The monomer–dimer gas on the king's-move lattice

The infinite king's-move lattice has a site at each integer (r₁,r₂). Bonds join sites that differ by (1,0), (0,1), (1,−1) or (1,1). Dimers cover bonds, no two sharing a site, with activity z = 1. Bound the pressure p = lim (ln Z)/N per site.

Bounds are rounded outwards (lower ones down, upper ones up). Gaps and percentages come from the printed numbers.

By Heilmann–Lieb the matching polynomial's roots are real, with squares x ≤ 4(8 − 1) = 28. So p is the mean of g(x) = ½ ln(1 + x), whose derivatives alternate in sign. By Godsil, ⟨xᵏ⟩ counts closed walks of length 2k on the tree of self-avoiding paths.

From any site, the paths of 1, 2, … steps number 8, 56, 368, 2336, 14576, and the closed walks of 2, 4, … steps 8, 8² + 8×7 = 120, 8³ + 2×8×56 + 8×7² + 368 = 2168, then 42808 and 890048.
With four rings of 3 bonds per cell, the mean first departs from that on the tree of all non-reversing paths at k = 3: 2192 − 6×4 = 2168.

For k = 0, 1, …, the moments mₖ = ⟨xᵏ⟩ begin 1, 8, 120, 2168, 42808, 890048, 19137480, 421277760. The means of (28 − x)xᵏ begin 20, 104, 1192, 17896, 308576, 5783864.

A Gauss, Radau or Lobatto rule replaces the spectrum by a few weighted nodes with the same moments up to order K, fixing none, one or both ends of x's range as nodes. The others are the roots of a polynomial that is orthogonal under the weight which vanishes at those ends. The rule integrates a Hermite interpolant of g, whose remainder has one sign, so rules with a node at 0 give lower bounds and the others upper bounds.
K = 1: Lobatto gives (5/7) g(0) + (2/7) g(28), so p ≥ 0.481.
   Gauss gives g(8), so p ≤ 1.099.
K = 2: Radau gives (7/15) g(0) + (8/15) g(15), so p ≥ 0.739.
   Radau gives (50/57) g(26/5) + (7/57) g(28) ≈ 0.800241 + 0.206764, so p ≤ 1.008.
K = 3: Lobatto gives (407/1043) g(0) + 0.5486 g(149/13) + (92/1505) g(28) ≈ 0 + 0.6920 + 0.1029, so p ≥ 0.794.
   Gauss, from the roots of 7x² − 151x + 368, gives 0.6744 g(2.801) + 0.325566 g(18.7707) ≈ 0.45025 + 0.48578, so p ≤ 0.937.
K = 4: Radau, from the roots of 23x² − 643x + 3412, gives (257/853) g(0) + 0.47815 g(7.1194) + 0.2206 g(20.84) ≈ 0 + 0.5007 + 0.3401, so p ≥ 0.840.
   Radau, from the roots of 407x² − 7311x + 13760, gives 0.60023 g(2.1361) + 0.36768 g(15.827) + 0.03209 g(28) ≈ 0.34303 + 0.51898 + 0.05403, so p ≤ 0.917.
K = 5: Lobatto, from the roots of 6880x² − 168123x + 743059, gives 0.2681 g(0) + 0.4518 g(5.793) + 0.2630 g(18.64) + 0.01713 g(28) ≈ 0 + 0.4328 + 0.3916 + 0.0288, so p ≥ 0.853.
   Gauss, from the roots of 2056x³ − 70519x² + 586303x − 685552, gives 0.49164 g(1.3933) + 0.3478 g(10.85) + 0.16055 g(22.05) ≈ 0.215 + 0.430 + 0.252, so p ≤ 0.897.
K = 6: Radau, from the roots of 85694x³ − 3480518x² + 39569639x − 108872801, gives 0.2222 g(0) + 0.3926 g(4.051) + 0.2623 g(13.74) + 0.12292 g(22.822) ≈ 0 + 0.3179 + 0.3529 + 0.1949, so p ≥ 0.865.
   Radau, from the roots of 464779x³ − 14345103x² + 103863013x − 101003778, gives 0.4492 g(1.148) + 0.34392 g(9.2542) + 0.1977 g(20.46) + 0.009146 g(28) ≈ 0.1717 + 0.4003 + 0.3031 + 0.0154, so p ≤ 0.891.

Gaps are relative to the last row's midpoint, p ≈ 0.877.
K | p ≥ | p ≤ | gap/p
6 | 0.865 | 0.891 | 3.0%
7 | 0.869 | 0.885 | 1.8%
8 | 0.8732 | 0.8821 | 1.0%
9 | 0.8744 | 0.8799 | 0.63%
These rules and 9 exact moments took 0.8 s. The Mayer series begins 4 − 30 + 1084/3 − 5351 ≈ −5016, with growing terms. At K = 8, knowing only x ≤ 56 gives p ≤ 0.8833, and having no ceiling p ≤ 0.8841, which multiply the gap by 1.1 and 1.2.

The covered share of the sites is ρ = ⟨zx/(1 + zx)⟩. Its derivatives in x alternate too, and the rules without the top node are Padé approximants. These are the first few.
ρ ≤ 8z/(1 + 8z) ≤ 0.8889
ρ ≥ 8z/(1 + 15z) = 0.5000
ρ ≤ (56z + 368z²)/(7 + 151z + 368z²) ≤ 0.8061
ρ ≥ (184z + 2384z²)/(23 + 643z + 3412z²) ≥ 0.6297
ρ ≤ (16448z + 317432z² + 685552z³)/(2056 + 70519z + 586303z² + 685552z³) ≤ 0.7583
K = 9 gives 0.700 ≤ ρ ≤ 0.723. The Bethe approximation, which ignores rings, gives p ≈ 0.8801, and that lies 0.023% of p above the upper bound. As z → ∞, the upper rule for ½⟨ln x⟩ puts the entropy of close-packed dimers at most 0.6764 per site, where the Brègman–Kahn–Lovász bound ln(8!)/16 is 0.6628.